Completing the square for LiH₄⁶⁺ as a trigonal bipyramid

Nuclei 1–3 (charge 1) are at height z = 0, 0.3 from the z axis, at azimuths 0°, 120° and 240°; nucleus 4 (charge 1) is at (0,0,0.4); nucleus 5 (charge 3) is at (0,0,−0.4). They are held fixed. An electron in ℝ³, at distances r₁, …, r₅ from them, has H = −½Δ − 1/r₁ − 1/r₂ − 1/r₃ − 1/r₄ − 3/r₅ in atomic units. We bound its ground energy E from below by an inequality that holds point by point.

Bounds are rounded outwards (lower ones down, upper ones up). Gaps, and the percentages of them closed, come from the printed numbers.

For any real vector field F, ‖∇ψ + Fψ‖² ≥ 0 shows that E is at least the infimum of W = V + ½div F − ½|F|², V being H's potential. With unit vectors uᵢ pointing away from the nuclei, div uᵢ = 2/rᵢ. So F = u₁ + u₂ + u₃ + u₄ + 3u₅ cancels V exactly, but reaches |F| = 7 far away and proves only E ≥ −24.5.

The point group C₃v makes the sites within {1–3} equivalent. The distances are
site | to 1 | to 2 | to 3 | to 4 | to 5
1 | 0 | 0.520 | 0.520 | 0.5 | 0.5
4 | 0.5 | 0.5 | 0.5 | 0 | 0.8
5 | 0.5 | 0.5 | 0.5 | 0.8 | 0

Keep those cusps but let F = Σ fᵢuᵢ weaken with tᵢ = rᵢ/(rᵢ + 0.4). Then V + ½div F = Σ [(fᵢ − Zᵢ)/rᵢ + ½uᵢ·∇fᵢ], Zᵢ being the charges. Tuning the coefficients, and then searching among round ones nearby, gives
f₁ = 1 − 2.2t₁ − 1.1t₁² + t₁(t₂+t₃) + 1.4t₁t₄ + 0.6t₁t₅,
f₄ = 1 − 0.5t₄ − 2.2t₄² − 0.6t₄(t₁+t₂+t₃) + 2.7t₄t₅,
f₅ = 3 − 0.2t₅ − 3.4t₅² + 0.6t₅(t₁+t₂+t₃) − 0.8t₅t₄,
and the others by symmetry. Far away every t is 1, so Σ fᵢ = 3×1.7 + (−0.8) + 0.4 = 4.7 and W = −11.045. At some nearer points, in floating point, with W from the two rounded columns before it:
point | all tᵢ | all fᵢ | V + ½div F | ½F² | W
centroid | 0.43 0.43 0.43 0.50 0.50 | 0.65 0.65 0.65 0.49 2.24 | −10.745 | 1.525 | −12.270
midway 1–4 | 0.38 0.53 0.53 0.38 0.61 | 0.74 0.49 0.49 0.78 1.96 | −8.355 | 3.357 | −11.712
midway 1–5 | 0.38 0.53 0.53 0.61 0.38 | 0.81 0.59 0.59 −0.01 2.56 | −9.503 | 2.084 | −11.587
midway 1–2 | 0.39 0.39 0.53 0.52 0.52 | 0.73 0.73 0.49 0.47 2.18 | −9.865 | 2.304 | −12.169
0.4 beyond 1, seen from the centroid | 0.50 0.69 0.69 0.67 0.67 | 0.98 0.70 0.70 0.14 1.74 | −3.576 | 8.148 | −11.724
At a nucleus W stays finite, but can depend on the direction of approach: −10.71 ± 1.01 at 1, −9.75 ± 1.02 at 4 and −9.84 ± 2.05 at 5. The lowest value that a search finds is −12.393, at the distances 0.62, 0.77, 0.62, 0.98, 0.28 from the nuclei. Points prove nothing between them, so interval arithmetic covers space, up to symmetry, with about 60000 boxes, and proves W ≥ −12.4 in all of them and beyond. Hence E ≥ −12.4.

W is concave in the coefficients, so tuning them is a convex problem. The proved floors below come from unrounded coefficients, tuned with a penalty on their size and a margin far away to spare boxes; the last column is the optimum without those, on sample points and uncertified. If ten million boxes give no proof, the penalty is raised, and the table counts only the last try. Gaps are measured from the top of −11.9406 ≤ E ≤ −11.9352, which 16 Sturmian shells give in 1.8 s.
terms in fᵢ | coefficients | E ≥ | gap/(−E) | boxes | time | optimum
tᵢ | 3 | −16.8 | 41% | 4000 | 0.6 s | −16.7
up to tᵢ² | 6 | −14.5 | 21% | 10000 | 0.4 s | −14.4
up to tᵢ⁴ | 12 | −13.7 | 15% | 80000 | 0.4 s | −13.5
up to tᵢ², tᵢtⱼ | 13 | −12.33 | 3.3% | 200000 | 1.2 s | −12.25
up to tᵢ³, tᵢtⱼ | 16 | −12.05 | 0.96% | 2000000 | 6.9 s | −12.04
up to tᵢ⁴, tᵢtⱼ, tᵢ²tⱼ, tᵢtⱼ² | 33 | −11.963 | 0.23% | 8000000 | 26 s | −11.959

From the optimum −14.4, two more powers of tᵢ close 37% of the gap, and the products tᵢtⱼ instead close 87%. Leaving out one product and its symmetric partners widens the fourth row's optimal gap by under a fifth for t₁t₂ (0.520 apart), t₁t₄ (0.5 apart), t₁t₅ (0.5 apart) or t₄t₅ (0.8 apart).